Contact wells on a line

(a) A particle on the line has H = −d²/dx² − Σgᵢδ(x − xᵢ) (ħ²/2m = 1), with g = (−1, 3/2, 1/2, 1) at the points 0, 1, 3, 4. Enclose the lowest energy E₀.
(b) As in (a), with g = (−1, 3/2, 1, 1).
(c) As in (a), with g = (−1, 3/2, 3, 1).

Bounds are rounded outwards (lower ones down, upper ones up). Gaps and percentages come from the rounded numbers as printed.

(a) At fixed values v on the wells, the least ∫(ψ′² + κ²ψ²) is κv·Mv. A stretch of length L adds coth κL to M's diagonal at both ends and −1/sinh κL between them, and a half-line adds 1. So E₀ ≥ −κ² exactly when κM − diag g ≥ 0, and as no off-diagonal entry is positive it is enough that κ(Mv)ᵢ ≥ gᵢvᵢ for one positive v. Rational e^κ makes M rational.

κ = ln(7/2) gives (coth, 1/sinh) = (53/45, 28/45) for L = 1 and (2417/2385, 392/2385) for L = 2. With v = (1, 1, 1, 1),
  (14/9) ln(7/2) ≥ −1, as (Mv)₁ = 98/45 − 28/45 = 14/9
  (670/477) ln(7/2) ≥ 3/2, as (Mv)₂ = −28/45 + 1742/795 − 392/2385 = 670/477
  (670/477) ln(7/2) ≥ 1/2, as (Mv)₃ = −392/2385 + 1742/795 − 28/45 = 670/477
  (14/9) ln(7/2) ≥ 1, as (Mv)₄ = −28/45 + 98/45 = 14/9
so E₀ ≥ −ln²(7/2) > −1.570.

κ = ln(11/5) gives (coth, 1/sinh) = (73/48, 55/48) for L = 1 and (7633/7008, 3025/7008) for L = 2. With v = (1, 3, 2, 2),
  −(11/12) ln(11/5) ≥ −1, as (Mv)₁ = 121/48 − 55/16 = −11/12
  (40793/7008) ln(11/5) ≥ 9/2, as (Mv)₂ = −55/48 + 18291/2336 − 3025/3504 = 40793/7008
  (11447/7008) ln(11/5) ≥ 1, as (Mv)₃ = −3025/2336 + 6097/1168 − 55/24 = 11447/7008
  (11/4) ln(11/5) ≥ 2, as (Mv)₄ = −55/24 + 121/24 = 11/4
so E₀ ≥ −ln²(11/5) > −0.622.

κ = ln 2 gives (coth, 1/sinh) = (5/3, 4/3) for L = 1 and (17/15, 8/15) for L = 2. Then v = (1, 2, 1, 1) has Mv = (0, 56/15, 2/5, 4/3), and κv·Mv = (112/15 + 2/5 + 4/3) ln 2 < −1 + 6 + 1/2 + 1 = Σgv². So E₀ ≤ −ln²2 < −0.480.

So −0.622 ≤ E₀ ≤ −0.480, a gap of 26% of |E₀|. Numerically (uncertified) E₀ ≈ −0.5503. On the same scale the lower bounds −1.570 and −0.622 miss it by 185% and 13%, and the upper by 13%.

(b) κ = ln(7/2) gives (coth, 1/sinh) = (53/45, 28/45) for L = 1 and (2417/2385, 392/2385) for L = 2. With v = (1, 1, 1, 1),
  (14/9) ln(7/2) ≥ −1, as (Mv)₁ = 98/45 − 28/45 = 14/9
  (670/477) ln(7/2) ≥ 3/2, as (Mv)₂ = −28/45 + 1742/795 − 392/2385 = 670/477
  (670/477) ln(7/2) ≥ 1, as (Mv)₃ = −392/2385 + 1742/795 − 28/45 = 670/477
  (14/9) ln(7/2) ≥ 1, as (Mv)₄ = −28/45 + 98/45 = 14/9
so E₀ ≥ −ln²(7/2) > −1.570.

κ = ln(7/3) gives (coth, 1/sinh) = (29/20, 21/20) for L = 1 and (1241/1160, 441/1160) for L = 2. With v = (2, 6, 6, 5),
  −(7/5) ln(7/3) ≥ −2, as (Mv)₁ = 49/10 − 63/10 = −7/5
  (1557/145) ln(7/3) ≥ 9, as (Mv)₂ = −21/10 + 8769/580 − 1323/580 = 1557/145
  (4401/580) ln(7/3) ≥ 6, as (Mv)₃ = −1323/580 + 8769/580 − 21/4 = 4401/580
  (119/20) ln(7/3) ≥ 5, as (Mv)₄ = −63/10 + 49/4 = 119/20
so E₀ ≥ −ln²(7/3) > −0.718.

κ = ln(9/4) gives (coth, 1/sinh) = (97/65, 72/65) for L = 1 and (6817/6305, 2592/6305) for L = 2. Then v = (1, 3, 3, 3) has Mv = (−54/65, 33918/6305, 3990/1261, 54/13), and κv·Mv = (−54/65 + 101754/6305 + 11970/1261 + 162/13) ln(9/4) < −1 + 27/2 + 9 + 9 = Σgv². So E₀ ≤ −ln²(9/4) < −0.657.

So −0.718 ≤ E₀ ≤ −0.657, a gap of 9.1% of |E₀|. Numerically (uncertified) E₀ ≈ −0.6738. On the same scale the lower bounds −1.570 and −0.718 miss it by 133% and 6.6%, and the upper by 2.5%.

(c) κ = ln 7 gives (coth, 1/sinh) = (25/24, 7/24) for L = 1 and (1201/1200, 49/1200) for L = 2. With v = (1, 1, 1, 1),
  (7/4) ln 7 ≥ −1, as (Mv)₁ = 49/24 − 7/24 = 7/4
  (171/100) ln 7 ≥ 3/2, as (Mv)₂ = −7/24 + 817/400 − 49/1200 = 171/100
  (171/100) ln 7 ≥ 3, as (Mv)₃ = −49/1200 + 817/400 − 7/24 = 171/100
  (7/4) ln 7 ≥ 1, as (Mv)₄ = −7/24 + 49/24 = 7/4
so E₀ ≥ −ln²7 > −3.79.

κ = ln 5 gives (coth, 1/sinh) = (13/12, 5/12) for L = 1 and (313/312, 25/312) for L = 2. With v = (1, 1, 3, 1),
  (5/3) ln 5 ≥ −1, as (Mv)₁ = 25/12 − 5/12 = 5/3
  (223/156) ln 5 ≥ 3/2, as (Mv)₂ = −5/12 + 217/104 − 25/104 = 223/156
  (899/156) ln 5 ≥ 9, as (Mv)₃ = −25/312 + 651/104 − 5/12 = 899/156
  (5/6) ln 5 ≥ 1, as (Mv)₄ = −5/4 + 25/12 = 5/6
so E₀ ≥ −ln²5 > −2.60.

κ = ln(9/2) gives (coth, 1/sinh) = (85/77, 36/77) for L = 1 and (6577/6545, 648/6545) for L = 2. Then v = (0, 0, 3, 1) has Mv = (0, −1944/6545, 498/85, 54/77), and κv·Mv = (1494/85 + 54/77) ln(9/2) < 27 + 1 = Σgv². So E₀ ≤ −ln²(9/2) < −2.26.

So −2.60 ≤ E₀ ≤ −2.26, a gap of 14% of |E₀|. Numerically (uncertified) E₀ ≈ −2.361. On the same scale the lower bounds −3.79 and −2.60 miss it by 61% and 10%, and the upper by 4.3%.